Cutting a C₁₈H₁₄ hydrocarbon with three hexagons into fragments: lower bounds in the Hubbard model

The molecule is C₁₈H₁₄, with the SMILES C=Cc1ccc2ccc3cccc(C=C)c3c2c1. Its 18 carbons, numbered in that order, have one π orbital each, and the 20 bonds are 1–2–…–15, 16–17–18, 3–18, 6–17, 9–16 and 13–16. The Hamiltonian is H = −t Σ hᵢⱼ + U Σ nᵢ↑nᵢ↓, where hᵢⱼ = Σσ (c†ᵢσ cⱼσ + h.c.) hops along a bond. Here t = 1 and U = 12, so energies are in units of t.

We bound E₀, the lowest energy of this finite lattice model with 18 π electrons, using interacting pieces of at most six atoms.

Bounds are rounded outwards (lower ones down, upper ones up). Gaps and percentages come from the printed numbers.

From above, the best determinant found, which breaks spin symmetry with |n↑ − n↓| up to 0.99, gives −3.301 and a matrix-product state of bond dimension 200 gives E₀ ≤ −4.386, with a hopping energy of −8.57. For a lower bound, put xᵢ = nᵢ − 1 and qᵢ = xᵢ²/2. Since Σxᵢ = 0, the on-site terms equal 12Σqᵢ. If H is cut into pieces, E₀ is at least the sum of their lowest eigenvalues, each taken over all electron numbers N and spins S (Anderson's bound).

Start with the hexagons with linking pieces. A linking piece is a bond that those rings miss, with its neighbours if that makes at most six. Each term is shared equally among those of the five pieces that contain it.

piece | how many | N, S | energy ≥
−(h₁₂ + h₂₃) − (1/2)(h₃₄ + h₃,₁₈) + 12(q₁ + q₂) + 6(q₃ + q₄ + q₁₈) | 1 | 5, 1/2 | −0.75751
−(1/2)(h₃₄ + h₃,₁₈ + h₆,₁₇) − (h₄₅ + h₅₆ + h₁₇,₁₈) + 6(q₃ + q₄ + q₆ + q₁₇ + q₁₈) + 12q₅ | 1 | 6, 0 | −1.48721
−(h₆₇ + h₇₈ + h₈₉ + h₁₆,₁₇) − (1/2)(h₆,₁₇ + h₉,₁₆) + 6(q₆ + q₉ + q₁₇) + 12(q₇ + q₈) + 4q₁₆ | 1 | 6, 0 | −1.77080
−(h₉,₁₀ + h₁₀,₁₁ + h₁₁,₁₂) − (1/2)(h₉,₁₆ + h₁₂,₁₃ + h₁₃,₁₆) + 6(q₉ + q₁₂ + q₁₃) + 12(q₁₀ + q₁₁) + 4q₁₆ | 1 | 6, 0 | −1.28101
−(1/2)(h₁₂,₁₃ + h₁₃,₁₆) − (h₁₃,₁₄ + h₁₄,₁₅) + 6(q₁₂ + q₁₃) + 12(q₁₄ + q₁₅) + 4q₁₆ | 1 | 5, 1/2 | −0.77831

So E₀ ≥ −0.75751 − 1.48721 − 1.77080 − 1.28101 − 0.77831 = −6.07484. The pieces' ground states disagree: ⟨h₁₃,₁₆⟩ is 0.52 in {12, 13, 14, 15, 16} but 0.68 in {9, 10, 11, 12, 13, 16} (the trial state has 0.40), and ⟨q₁₆⟩ is 0.013 in {12, 13, 14, 15, 16} but 0.060 in {6, 7, 8, 9, 16, 17} (the trial state has 0.024). Moving a little of a term to the piece where it contributes the higher energy raises the sum.

The next table tunes the shares, then adds a free-electron piece that spans the whole graph (its minimum is −Σ|one-electron levels|), and then lets overlapping pieces trade terms Sᵢ·Sⱼ, xᵢxⱼ and longer hops that cancel in the sum. A piece that lies inside a larger one is dropped.

pieces | how many | atoms in each | equal | tuned | free piece | trades | gap/hopping energy | seconds
bonds | 20 | 2 | −13.601 | −13.210 | −13.085 | −13.085 | 102% | 3.4
stars (an atom and its neighbours) | 16 | 3–4 | −7.311 | −5.361 | −5.361 | −5.297 | 11% | 8.4
connected triples | 28 | 3 | −8.264 | −6.445 | −6.445 | −6.408 | 24% | 16
hexagons with linking pieces | 5 | 5–6 | −6.075 | −5.560 | −5.560 | −5.517 | 13% | 26
connected sets of four | 46 | 4 | −7.847 | −5.193 | −5.193 | −4.995 | 7.1% | 100
bonds with all their neighbours | 18 | 4–6 | −6.930 | −4.913 | −4.913 | −4.779 | 4.6% | 68

For the bonds with all their neighbours, the three steps remove 79%, 0% and 5% of the equal shares' gap. The stars end above the hexagons with linking pieces, although the latter have up to six atoms.

Here is a whole certificate on the stars, with the shares from the column “tuned” rounded. A piece's slack is its mean in the trial state less its bound.

piece | copies | N, S | energy ≥ | slack
−h₁₂ − 0.55h₂₃ + 12q₁ + 11.7q₂ − 0.05q₃ | 1 | 3, 1/2 | −0.410 | 0.006
−0.45h₂₃ − 0.55h₃₄ − 0.6h₃,₁₈ + 0.3q₂ + 11.3q₃ + 0.95q₄ + 1.7q₁₈ | 1 | 4, 1 | −0.404 | 0.087
−0.45h₃₄ − 0.55h₄₅ − 0.05q₃ + 9.7q₄ + 1.55q₅ | 1 | 3, 1/2 | −0.299 | 0.053
−0.4h₃,₁₈ − 0.35h₁₇,₁₈ + 0.8q₃ − 0.05q₁₇ + 8.3q₁₈ | 1 | 3, 1/2 | −0.209 | 0.048
−0.45h₄₅ − 0.4h₅₆ + 1.35q₄ + 8.95q₅ − 0.05q₆ | 1 | 3, 1/2 | −0.235 | 0.041
−0.6(h₅₆ + h₆₇) − 0.5h₆,₁₇ + 1.5q₅ + 11.95q₆ + 1.4q₇ − 0.1q₁₇ | 1 | 3, 1/2 or 5, 1/2 | −0.444 | 0.110
−0.4h₆₇ − 0.5h₇₈ − 0.05q₆ + 9.1q₇ + 1.4q₈ | 1 | 3, 1/2 | −0.261 | 0.044
−0.5(h₆,₁₇ + h₁₆,₁₇) − 0.65h₁₇,₁₈ + 0.15q₆ + 0.65q₁₆ + 11.7q₁₇ + 2q₁₈ | 1 | 4, 1 | −0.423 | 0.105
−0.5h₇₈ − 0.4h₈₉ + 1.5q₇ + 9.2q₈ − 0.05q₉ | 1 | 3, 1/2 | −0.256 | 0.043
−0.6(h₈₉ + h₉,₁₀) − 0.5h₉,₁₆ + 1.4q₈ + 11.6q₉ + 1.65q₁₀ − 0.05q₁₆ | 1 | 4, 1 | −0.443 | 0.103
−0.4h₉,₁₀ − 0.45h₁₀,₁₁ − 0.05q₉ + 9.2q₁₀ + 1.1q₁₁ | 1 | 3, 1/2 | −0.235 | 0.044
−0.5(h₉,₁₆ + h₁₃,₁₆ + h₁₆,₁₇) + 0.5q₉ + 0.9q₁₃ + 11.35q₁₆ + 0.45q₁₇ | 1 | 4, 1 | −0.375 | 0.106
−0.55h₁₀,₁₁ − 0.5h₁₁,₁₂ + 1.15q₁₀ + 9.75q₁₁ + 0.65q₁₂ | 1 | 3, 1/2 | −0.320 | 0.054
−0.5h₁₁,₁₂ − 0.45h₁₂,₁₃ + 1.15q₁₁ + 9.75q₁₂ − 0.05q₁₃ | 1 | 3, 1/2 | −0.278 | 0.054
−0.55h₁₂,₁₃ − 0.45h₁₃,₁₄ − 0.5h₁₃,₁₆ + 1.6q₁₂ + 11.2q₁₃ + 0.9q₁₄ + 0.05q₁₆ | 1 | 4, 1 | −0.367 | 0.089
−0.55h₁₃,₁₄ − h₁₄,₁₅ − 0.05q₁₃ + 11.1q₁₄ + 12q₁₅ | 1 | 3, 1/2 | −0.423 | 0.008

So E₀ ≥ −0.410 − 0.404 − 0.299 − 0.209 − 0.235 − 0.444 − 0.261 − 0.423 − 0.256 − 0.443 − 0.235 − 0.375 − 0.320 − 0.278 − 0.367 − 0.423 = −5.382. The slacks add up to 0.995, which is this certificate's gap up to rounding, and 11% of that lies in the piece on {5, 6, 7, 17}. The best entry in the table of all the cuts gives −4.779 ≤ E₀ ≤ −4.386.